A stack of five layers of electrons and holes

Fermions with the Coulomb interaction fill parallel planes, each with density 1/(πr_s²) and a neutralizing background in that plane, with no tunnelling. In Hartree units, we bound the ground-state energy per particle, ε, for d = 6, 8 and 20.

Layer | Height z | Charge | r_s | Flavours | Principal masses
1 | 0 | −1 | 10 | 6 | 2
2 | d | 1 | 15 | 6 | 5, 25
3 | 3d | −1 | 15 | 2 | 2, 18
4 | 5d | −1 | 8 | 4 | 1, 2
5 | 6d | −1 | 15 | 6 | 1, 5

Bounds on ε are rounded outwards (lower ones down, upper ones up). Gaps and the trial's gain come from the printed numbers.

A layer with ν flavours has kinetic energy at least t = 1/(ν m r_s²), and its Fermi sea has the exchange energy −8/(3π√ν r_s), with m the masses' geometric mean and exchange reduced by the ellipse. From above, each layer is independently a sea, a polarized sea or a crystal (a polarized determinant of Gaussians on a triangular lattice). Let x be its share of the particles.

Layer | Share x | t | Exchange | Best state | Kinetic | Potential
1 | 144/561 | 0.000833 | −0.0347 | crystal | 0.01183 | −0.10130
2 | 64/561 | 0.0000663 | −0.0222 | crystal | 0.00280 | −0.07110
3 | 64/561 | 0.000370 | −0.0372 | crystal | 0.00405 | −0.06939
4 | 225/561 | 0.002762 | −0.0527 | crystal | 0.02029 | −0.12178
5 | 64/561 | 0.000331 | −0.0222 | crystal | 0.00631 | −0.06753
So Σxt = 0.001409 and ε ≤ −0.0859.

From below (Onsager, Lieb–Narnhofer), smear each charge of layer i, and its background, over a ball of radius Rᵢ, and let zᵢⱼ be the layers' distances. By Newton's theorem that can only lower repulsion, and leaves attraction alone if Rᵢ + Rⱼ ≤ zᵢⱼ. The smeared energy is positive, once the self-energies 3x/(5R) are added. A sheet's potential is −2πn|z|, so unsmearing the backgrounds costs xᵢ⟨|zᵢⱼ + h − h′| − zᵢⱼ⟩/r_s,j² for each ordered pair of layers, h and h′ being heights in their balls. Within a layer that's 18xR/(35r_s²). For hollow shells 3/5 and 18/35 become 1/2 and 2/3.

d = 6 | 1 | 2 | 3 | 4 | 5
R | 3.6 | 2.4 | 9.6 | 8 | 9.2
R/r_s | 0.36 | 0.16 | 0.64 | 1.0 | 0.61
self-energy | 0.042781 | 0.028520 | 0.007130 | 0.030080 | 0.007440
own background | 0.004752 | 0.000626 | 0.002503 | 0.025783 | 0.002399
Opposite charges about touch for 1–2 (3.6 + 2.4 ≤ 6) and 2–3 (2.4 + 9.6 ≤ 12). The overlap 4–5 (8 + 9.2 > 6) costs 0.002629 and 3–4 (9.6 + 8 > 12) costs 0.000099. The remaining overlap 3–5 costs less than 0.000001. So ε ≥ 0.001409 − 0.115951 − 0.036063 − 0.002729, which certifies −0.1534.

d = 8 | 1 | 2 | 3 | 4 | 5
R | 4.7 | 3.3 | 12.7 | 8.2 | 10.2
R/r_s | 0.47 | 0.22 | 0.85 | 1.0 | 0.68
self-energy | 0.032768 | 0.020742 | 0.005390 | 0.029347 | 0.006711
own background | 0.006204 | 0.000861 | 0.003312 | 0.026428 | 0.002660
Opposite charges about touch for 1–2 (4.7 + 3.3 ≤ 8) and 2–3 (3.3 + 12.7 ≤ 16). The overlap 4–5 (8.2 + 10.2 > 8) costs 0.001510 and 3–4 (12.7 + 8.2 > 16) costs 0.000029. So ε ≥ 0.001409 − 0.094958 − 0.039465 − 0.001539, which certifies −0.1346.

d = 20 | 1 | 2 | 3 | 4 | 5
R | 9.6 | 10.4 | 16.2 | 8.6 | 15.9
R/r_s | 0.96 | 0.69 | 1.1 | 1.1 | 1.1
self-energy | 0.016043 | 0.006582 | 0.004225 | 0.027982 | 0.004305
own background | 0.012673 | 0.002712 | 0.004224 | 0.027717 | 0.004146
Opposite charges about touch for 1–2 (9.6 + 10.4 ≤ 20). The overlap 4–5 (8.6 + 15.9 > 20) costs 0.000011. So ε ≥ 0.001409 − 0.059137 − 0.051472 − 0.000011, which certifies −0.1093.

ε ≥ | d = 6 | d = 8 | d = 20
equal shells | −0.1860 (R = 3) | −0.1513 (R = 4) | −0.1161 (R = 8.5)
unequal shells | −0.1457 | −0.1306 | −0.1126
unequal balls | −0.1534 | −0.1346 | −0.1093
best gap/0.0873, the trial's gain over Σxt | 68% | 51% | 27%